Contact forces on a line: energy bounds for ABCD with masses 1 : 6 : 1 : 1

Particles on a continuous line, at zero total momentum, have H = Σpᵢ²/2mᵢ − Σgᵢⱼ δ(xᵢ − xⱼ), with ħ = 1, masses m_A = 1, m_B = 6, m_C = 1 and m_D = 1, and couplings g_AB = 4, g_AC = −1, g_AD = 3, g_BC = 1, g_BD = 0 and g_CD = 1. Bound the bottom E of the spectrum of ABCD, and test its stability.

Bounds given as decimals are rounded outwards (lower ones down, upper ones up), and decimal values of ε down. Percentages come from the printed numbers.

Pairs. If the kinetic energy is shared out as Σaᵢⱼpᵢⱼ², with pᵢⱼ conjugate to xᵢ − xⱼ, each attractive pair contributes at least −g²/4a. With μ the reduced mass, the naive a = 1/(6μ) drops the pairs' overall motion, and Hall and Post's a = (mᵢ + mⱼ)/(2μΣm) does not. Their optimized version also mixes spectators' momenta into each pᵢⱼ (particles are numbered alphabetically). Percentages are gaps to the best upper bound, relative to its size.
The attractive pairs AB, AD, BC and CD get a = (7/36, 1/3, 7/36, 1/3) and E ≥ −144/7 − 27/4 − 9/7 − 3/4 = −411/14 (189%), or a = (49/108, 2/9, 49/108, 2/9) and E ≥ −432/49 − 81/8 − 27/49 − 9/8 ≥ −20.62 (103%). With p₁₂ = (p₁ − p₂)/2 − (67/212)p₃ − (15/106)p₄, p₁₄ = (p₁ − p₄)/2 + (205/682)p₂ + (51/341)p₃, p₂₃ = (p₂ − p₃)/2 + (317/673)p₁ + (531/1346)p₄ and p₃₄ = (p₃ − p₄)/2 − (399/1684)p₁ − (181/842)p₂, the shares can be a = (0.5533, 0.7428, 0.3474, 0.3912), rounded down, and E ≥ −11.62 (14%).

Orderings. Cut space into the orderings of the particles, and split each contact's g into shares y and y′ for the two orderings that meet there. In one ordering, give the particles numbers u that step up by y from left to right. Completing the squares |∂ᵢΨ + 2mᵢuᵢΨ|², with Σmu shifted to 0, absorbs those shares and leaves the energy ε = −2[Σmu² − (Σmu)²/Σm], so E ≥ min ε. One choice is y = g/2. Another is Barta's, 2mᵢuᵢ = −∂ᵢ ln ψ for ψ = exp(−Σκᵢⱼ|xᵢ − xⱼ|) with κ = μg, and then ε is ψ's local energy. Mirror images are counted together.
Here κ = 24/7 (AB), −1/2 (AC), 3/2 (AD), 6/7 (BC), 0 (BD) and 1/2 (CD).
ordering | ε for y = g/2 | 2mu from ψ | its ε
ABCD | −94/9 | −31/7, 18/7, −1/7, 2 | −606/49
ABDC | −8 | −31/7, 18/7, 1, 6/7 | −550/49
ACBD | −4/9 | −31/7, −13/7, 30/7, 2 | −738/49
ACDB | −4/9 | −31/7, −13/7, 2, 30/7 | −738/49
ADBC | −43/9 | −31/7, 1, 18/7, 6/7 | −550/49
ADCB | −103/9 | −31/7, 1, −6/7, 30/7 | −598/49
BACD | −124/9 | −30/7, 17/7, −1/7, 2 | −318/49
BADC | −400/9 | −30/7, 17/7, 1, 6/7 | −262/49
BCAD | −37/9 | −30/7, 6/7, 10/7, 2 | −241/49
BDAC | −46/9 | −30/7, −2, 38/7, 6/7 | −913/49
CABD | −88/9 | −6/7, −38/7, 30/7, 2 | −913/49
CBAD | −247/9 | −6/7, −18/7, 10/7, 2 | −193/49
Halving is limited by BADC, where u = (0, 2, 7/2, 4) and E ≥ −2[129/4 − (19/2)²/9] = −400/9 (337%). Barta's choice is limited by BDAC, and gives E ≥ −913/49 (83%).

Best shares. Maximizing min ε, with y + y′ ≥ g at each contact, is a convex problem, whose solution is rounded here. The last column compares its multipliers with the orderings' probabilities in the best one-term trial state, each rounded so that they add up to 1.
ordering | y | ε | probability
ABCD | 2.16, −0.24, 1.14 | −10.57 | 0.067 / 0.063
ABDC | 2.31, 0.41, −0.14 | −10.57 | 0.159 / 0.163
ACBD | 0.82, 1.24, 0.57 | −10.56 | 0.025 / 0.029
ACDB | 0.84, 1.8, −0.57 | −10.59 | 0.012 / 0.014
ADBC | 2.74, −0.41, 0.19 | −10.61 | 0.109 / 0.095
ADCB | 2.39, −0.8, 0.81 | −10.53 | 0.019 / 0.018
BACD | 1.84, −1.6, 1.65 | −10.53 | 0.050 / 0.057
BADC | 1.69, 0.17, −0.65 | −10.53 | 0.107 / 0.146
BCAD | 0.9, 0.6, 0.61 | −10.51 | 0.024 / 0.033
BDAC | −0.52, 2.83, −1.84 | −10.52 | 0.094 / 0.066
CABD | −1.82, 2.31, 0.52 | −10.54 | 0.185 / 0.139
CBAD | 0.1, 1.69, 0.26 | −10.56 | 0.149 / 0.177
So E ≥ −10.61, and with six decimals in y, E ≥ −10.550 (3.8%, 0.09 s).

Upper bounds. The state exp(−Σ c × gap between neighbours) is continuous if each rate c depends only on the two groups that the gap separates, and an ordering then has weight Π1/c, as does its mirror image.
Barta's ψ has c = 31/7 (A|BCD), 30/7 (B|ACD), 6/7 (C|ABD), 2 (D|ABC), 13/7 (AB|CD), 44/7 (AC|BD) and 24/7 (AD|BC), and the weighted mean of its ε gives E ≤ −9.59. Rates (4.3, 4.8, 0.89, 2.3, 2.5, 5.5, 4.3) give −9.986, and a sum of six such terms gives −10.161 (7.2 s).

Result. The same method bounds the fragments, whose energies are the break-up thresholds. For the whole cluster, −10.550 ≤ E ≤ −10.161. The thresholds obey E(ABD) ≥ −10.102, E(CD) + E(AB) ≥ −7.108, E(ABC) ≥ −6.879 and E(BC) + E(AD) ≥ −2.679, and the rest are no lower than the last, so ABCD is stable by at least 0.059.